LiH³⁺ at a bond length of 1, lowest π state: a moment bootstrap for the energy, and which identities to add

An electron moves around two fixed nuclei on the z axis: A, of charge 3, at z = −0.5, and B, of charge 1, at z = 0.5. Its distances are a from A and b from B. E is the lowest level with angular momentum 1 about the z axis. In atomic units, without the constant Coulomb energy between A and B,
  H = −∇²/2 + V, with V = −3/a − 1/b.
A large variational calculation gives E ≈ −1.78642 (computed), and the continuum for this symmetry starts at 0. The task is to prove a lower bound without a basis set.

The configurations are |a − b| ≤ 1 ≤ a + b. Let c = (a² + b² − 1)/(2ab), the cosine of the angle between the directions to A and B. The lowest state is unique and has no nodes beyond those that its symmetry forces, so it is χ times a function of a and b, where χ = x + iy. As ∇²χ = 0, ∇²(χf) = χΔf, where Δf = ∇²f + 2∇χ·∇f/χ. Then
  |∇a|² = 1, |∇b|² = 1, ∇a·∇b = c, Δa = 4/a, Δb = 4/b.

Let ψ be the lowest state, ⟨X⟩ the mean of X with weight |ψ|², and g = ∇ ln(ψ/χ). For any function f, ⟨f(H − E)⟩ = 0, which after integrating by parts reads
  ⟨f|g|²/2 + f(V − E) − Δf/4⟩ = 0.
For any vector field Y, integrating by parts gives
  ⟨Y·g + div Y/2⟩ = 0,
where div includes the weight |χ|², so that div(h∇v) = ∇h·∇v + hΔv. Here Y and ∇f must stay bounded near the charges, have no jumps, and grow at most like a power, so that no boundary term is left. The bootstrap keeps a few of these identities, forgets that they come from a wave function, and allows any probability distribution of the configuration and of g that satisfies them. The bound is the lowest energy of any allowed distribution. An identity that this distribution already satisfies can't improve it alone. One that it violates may not either, if other distributions tie with it. To prove a bound, add the identities with multipliers, so that f and Y become sums. Completing the square in g gives
  ⟨f(V − E) − Δf/4 + div Y/2 − |Y|²/(2f)⟩ ≤ 0, provided that f ≥ 0.
So if the function in these brackets is nowhere negative with E₀ in place of E, then (E − E₀)⟨f⟩ ≥ 0, and E ≥ E₀. “Proved” means that this was verified rigorously for all configurations by Bernstein subdivision. Proved bounds are rounded down, and the gaps and their percentages come from the bounds and E as printed. Limits are for ε → 0⁺, and a vanishing probability can still add to a mean that is large there. The distributions are rounded, so they meet even the kept identities only to within about 3% of their terms.

Each round scans a list of 21 simple identities for single additions, taking each f with its matching Y. It also looks for groups, by adding all the identities up to some degree and, if they gain, dropping the least useful in turn. It sets aside additions that gain too little, are numerically doubtful, or would bring more than 6 new identities or 17 in all. Of the rest it keeps the one with the largest estimate of ln(old gap/new gap)/(n + 1), even if another has a better bound. Here n is the number of identities added, and the gap is to the computed E. Any other additions shown are picked afterwards, and only if their bounds are worse and don't nearly tie. The tests on the distributions also come afterwards, and play no part in the choice.

Start with (1), (2) and (3):
  (1) f = 1: ⟨|g|²⟩/2 − 3⟨1/a⟩ − ⟨1/b⟩ − E = 0.
  (2) Y = ∇a: ⟨∇a·g⟩ + 2⟨1/a⟩ = 0.
  (3) Y = ∇b: ⟨∇b·g⟩ + 2⟨1/b⟩ = 0.
With f = 1 and Y = 1.5∇a + 0.5∇b, E ≥ −2 is proved, which leaves a gap of 0.21 to the computed E.
The allowed distribution with the lowest energy is about this one (computed), which no wave function has:
  probability 1 at a = 2, b = 3 (on the axis, on the side of A), with g = −1.5∇a − 0.5∇b
  probability 0.67ε at a = 1 + ε, b = ε (at B), with g = −1.5∇a − 0.5∇b
  probability 0.5ε at a = ε, b = 1 + ε (at A), with g = −1.5∇a − 0.5∇b

Round 1. Some of the candidate identities, tested on this distribution with E = −2:
  (4) f = a: ⟨a|g|²⟩/2 − ⟨1/a⟩ − 3 − ⟨a/b⟩ − E⟨a⟩ = 0.
    Here the left side is 4.00 − 1.00 − 3.00 − 1.34 + 4.00 ≈ 2.66.
  (5) Y = a∇a: ⟨a∇a·g⟩ + 5/2 = 0.
    Here the left side is −4.00 + 2.50 ≈ −1.50.
  (6) Y = a∇b: ⟨a∇b·g⟩ + 2⟨a/b⟩ + ⟨c⟩/2 = 0.
    Here the left side is −4.00 + 2.67 + 0.50 ≈ −0.83.
  (7) f = b: ⟨b|g|²⟩/2 − ⟨1/b⟩ − 1 − 3⟨b/a⟩ − E⟨b⟩ = 0.
    Here the left side is 6.00 − 1.00 − 1.00 − 6.00 + 6.00 ≈ 4.00.
  (8) Y = b∇a: ⟨b∇a·g⟩ + 2⟨b/a⟩ + ⟨c⟩/2 = 0.
    Here the left side is −6.00 + 4.00 + 0.50 ≈ −1.50.
  (9) Y = b∇b: ⟨b∇b·g⟩ + 5/2 = 0.
    Here the left side is −6.00 + 2.50 ≈ −3.50.
Adding identities to those kept so far would give (computed):
  (4), (5) and (6): no gain (meaning under about 1% of what is left to gain)
  (7), (8) and (9): no gain
  (5), (7) and (8): E ≥ −1.819
Keep (5), (7) and (8). Leaving one of them out would give, for example (computed):
  (7) and (8) alone: no gain
  (5) and (7) alone: no gain
With f = 1 + 0.65b and Y = (1.075 − 0.19a + 1.4b)∇a + 1.007∇b, E ≥ −1.82 is proved, which leaves a gap of 0.034.
The allowed distribution with the lowest energy is about this one (computed), which no wave function has:
  probability 0.62 at a = 1.27, b = 0.91 (on the side of B), with g = −1.32∇a − 0.633∇b
  probability 0.38 at a = 1.5, b = 2.5 (on the axis, on the side of A), with g = −1.63∇a − 0.38∇b
  probability 0.17ε at a = ε, b = 1 + ε (at A), with g = −1.5∇a − 0.61∇b

Round 2. Some of the candidate identities, tested on this distribution with E = −1.82:
  (6) as above.
    Here the left side is −2.29 + 2.19 + 0.38 ≈ 0.28.
  (10) f = a²: ⟨a²|g|²⟩/2 − 5/2 − ⟨a²/b⟩ − 3⟨a⟩ − E⟨a²⟩ = 0.
    Here the left side is 3.32 − 2.50 − 1.44 − 4.07 + 3.38 ≈ −1.31.
  (11) Y = a²∇a: ⟨a²∇a·g⟩ + 3⟨a⟩ = 0.
    Here the left side is −3.43 + 4.07 ≈ 0.64.
  (12) Y = a²∇b: ⟨a²∇b·g⟩ + 2⟨a²/b⟩ + ⟨ac⟩ = 0.
    Here the left side is −3.17 + 2.88 + 1.06 ≈ 0.77.
Adding identities to those kept so far would give (computed):
  (6): E ≥ −1.809
  (10), (11) and (12): E ≥ −1.811
Keep (6). With f = 1 + 0.4753b and Y = (1.4 − 0.196a + 0.9b)∇a + (0.615 + 0.2a)∇b, E ≥ −1.81 is proved, which leaves a gap of 0.024.
The allowed distribution with the lowest energy is about this one (computed), which no wave function has:
  probability 0.57 at a = 0.99, b = 1.11 (on the side of A), with g = −1.44∇a − 0.532∇b
  probability 0.29 at a = 1.08, b = 2.08 (on the axis, on the side of A), with g = −1.54∇a − 0.42∇b
  probability 0.14 at a = 1.95, b = 0.95 (on the axis, on the side of B), with g = −1.29∇a − 0.692∇b
  probability 0.19ε at a = 1/ε, b = 1/ε + 1 (far away, on the axis, on the side of A), with g = −1.48∇a − 0.42∇b

Round 3. Some of the candidate identities, tested on this distribution with E = −1.81:
  (13) f = ab²: ⟨ab²|g|²⟩/2 − 5⟨a⟩/2 − ⟨b²/a⟩ − ⟨ab⟩ − 3⟨b²⟩ − ⟨bc⟩ − E⟨ab²⟩ = 0.
    Here the left side tends to +∞.
  (14) Y = ab²∇a: ⟨ab²∇a·g⟩ + 5⟨b²⟩/2 + ⟨abc⟩ = 0.
    Here the left side tends to −∞.
  (15) f = b²: ⟨b²|g|²⟩/2 − 5/2 − 3⟨b²/a⟩ − ⟨b⟩ − E⟨b²⟩ = 0.
    Here the left side tends to +∞.
  (16) Y = b²∇a: ⟨b²∇a·g⟩ + 2⟨b²/a⟩ + ⟨bc⟩ = 0.
    Here the left side tends to −∞.
  (17) Y = b²∇b: ⟨b²∇b·g⟩ + 3⟨b⟩ = 0.
    Here the left side tends to −∞.
  (18) Y = ab²∇b: ⟨ab²∇b·g⟩ + 3⟨ab⟩ + ⟨b²c⟩/2 = 0.
    Here the left side tends to −∞.
  (19) f = a²b: ⟨a²b|g|²⟩/2 − ⟨a²/b⟩ − 5⟨b⟩/2 − ⟨a²⟩ − 3⟨ab⟩ − ⟨ac⟩ − E⟨a²b⟩ = 0.
    Here the left side tends to +∞.
  (20) Y = a²b∇a: ⟨a²b∇a·g⟩ + 3⟨ab⟩ + ⟨a²c⟩/2 = 0.
    Here the left side tends to −∞.
  (21) Y = a²b∇b: ⟨a²b∇b·g⟩ + 5⟨a²⟩/2 + ⟨abc⟩ = 0.
    Here the left side tends to −∞.
  (9) as above.
    Here the left side is −2.65 + 2.50 ≈ −0.15.
  (4) as above.
    Here the left side is 2.38 − 0.92 − 3.00 − 0.95 + 2.43 ≈ −0.06.
Adding identities to those kept so far would give (computed):
  (15), (16) and (17): E ≥ −1.7973
  (19), (20) and (21): E ≥ −1.8037
  (13), (14) and (18): E ≥ −1.7964
  (9): E ≥ −1.8073
  (4): E ≥ −1.8075
Keep (13), (14) and (18). Leaving one of them out would give, for example (computed):
  (13) and (14) alone: E ≥ −1.8041
  (13) and (18) alone: E ≥ −1.8044
With f = 1 + 0.27b + 0.0011ab² and Y = (1.3375 − 0.167a + 0.6b + 0.014ab²)∇a + (0.5122 + 0.14a − 0.016ab²)∇b, E ≥ −1.7968 is proved, which leaves a gap of 0.010.
The allowed distribution with the lowest energy is about this one (computed), which no wave function has:
  probability 0.521 at a = 0.81, b = 1.19 (on the side of A), with g = −1.46∇a − 0.459∇b
  probability 0.25 at a = 2.12, b = 2.33 (on the side of A), with g = −1.55∇a − 0.38∇b
  probability 0.13 at a = 1.5, b = 2.1 (on the side of A), with g = −1.55∇a − 0.39∇b
  probability 0.058 at a = 1.42, b = 0.42 (on the axis, on the side of B), with g = −1.22∇a − 0.635∇b
  probability 0.041 at a = 3.2, b = 2.2 (on the axis, on the side of B), with g = −1.45∇a − 0.442∇b

Round 4. Some of the candidate identities, tested on this distribution with E = −1.7968:
  (4) as above.
    Here the left side is 2.34 − 0.90 − 3.00 − 0.93 + 2.44 ≈ −0.05.
  (9) as above.
    Here the left side is −2.53 + 2.50 ≈ −0.03.
  (11) as above.
    Here the left side is −4.28 + 4.08 ≈ −0.20.
Adding identities to those kept so far would give (computed):
  (4): E ≥ −1.7944
  (9): E ≥ −1.7959
  (4) and (9): E ≥ −1.7922
  (11): E ≥ −1.7945
Keep (4) and (9). With f = 1 − 0.16a + 0.084b + 0.013ab² and Y = (1.2732 − 0.332a + 0.29b + 0.02ab²)∇a + (0.4245 + 0.05a − 0.06b + 0.004ab²)∇b, E ≥ −1.7925 is proved, which leaves a gap of 0.0061.
The allowed distribution with the lowest energy is about this one (computed), which no wave function has:
  probability 0.455 at a = 0.81, b = 1.26 (on the side of A), with g = −1.41∇a − 0.4∇b
  probability 0.32 at a = 1.97, b = 2.38 (on the side of A), with g = −1.49∇a − 0.41∇b
  probability 0.15 at a = 1.33, b = 0.72 (on the side of B), with g = −1.23∇a − 0.526∇b
  probability 0.075 at a = 2.85, b = 2.1 (on the side of B), with g = −1.34∇a − 0.556∇b

Round 5. Some of the candidate identities, tested on this distribution with E = −1.7925:
  (11) as above.
    Here the left side is −4.37 + 4.24 ≈ −0.13.
  (12) as above.
    Here the left side is −4.06 + 2.83 + 1.14 ≈ −0.09.
  (10) as above.
    Here the left side is 4.03 − 2.50 − 1.42 − 4.24 + 4.33 ≈ 0.20.
  (15) as above.
    Here the left side is 4.89 − 2.50 − 5.96 − 1.60 + 5.28 ≈ 0.11.
  (17) as above.
    Here the left side is −4.83 + 4.80 ≈ −0.03.
  (16) as above.
    Here the left side is −5.32 + 3.97 + 1.27 ≈ −0.08.
Adding identities to those kept so far would give (computed):
  (11): E ≥ −1.7913
  (12): E ≥ −1.7917
  (10), (11) and (12): E ≥ −1.7909
  (15), (16) and (17): E ≥ −1.7903
Keep (15), (16) and (17). Leaving one of them out would give, for example (computed):
  (15) and (17) alone: E ≥ −1.7914
With f = 1 − 0.08a + 0.209b − 0.084b² + 0.01824ab² and Y = (1.27 − 0.247a + 0.55b − 0.15b² + 0.04ab²)∇a + (0.507 + 0.096a − 0.14b − 0.003b² − 0.0055ab²)∇b, E ≥ −1.7905 is proved, which leaves a gap of 0.0041.
The allowed distribution with the lowest energy is about this one (computed), which no wave function has:
  probability 0.352 at a = 2, b = 2.36 (on the side of A), with g = −1.58∇a − 0.27∇b
  probability 0.34 at a = 0.75, b = 1.19 (on the side of A), with g = −1.44∇a − 0.37∇b
  probability 0.18 at a = 1.25, b = 0.81 (on the side of B), with g = −1.3∇a − 0.493∇b
  probability 0.066 at a = 1.02, b = 1.98 (on the side of A), with g = −1.56∇a − 0.27∇b
  probability 0.062 at a = 2.84, b = 1.84 (on the axis, on the side of B), with g = −1.39∇a − 0.438∇b
  probability 0.14ε³ at a = 1/ε + 1, b = 1/ε (far away, on the axis, on the side of B), with g = −2.19∇a + 0.3∇b

Round 6. Some of the candidate identities, tested on this distribution with E = −1.7905:
  (10) as above.
    Here the left side is 3.95 − 2.50 − 1.41 − 4.28 + 4.39 ≈ 0.15.
  (11) as above.
    Here the left side is −4.37 + 4.28 ≈ −0.09.
  (12) as above.
    Here the left side is −4.02 + 2.82 + 1.16 ≈ −0.04.
Adding identities to those kept so far would give (computed):
  (10) and (11): E ≥ −1.7892
  (12): no gain
Keep (10) and (11). Leaving one of them out would give, for example (computed):
  (10) alone: E ≥ −1.7901
  (11) alone: E ≥ −1.7899
With f = 1 + 0.12a + 0.2123b − 0.062a² − 0.122b² + 0.0328ab² and Y = (1.4332 + 0.016a + 0.498b − 0.12a² − 0.2b² + 0.067ab²)∇a + (0.4478 + 0.22a − 0.194b + 0.001b² − 0.005ab²)∇b, E ≥ −1.7893 is proved, which leaves a gap of 0.0029.

With 17 identities, the gap is 1.3% of the first one, and 0.16% of the binding energy.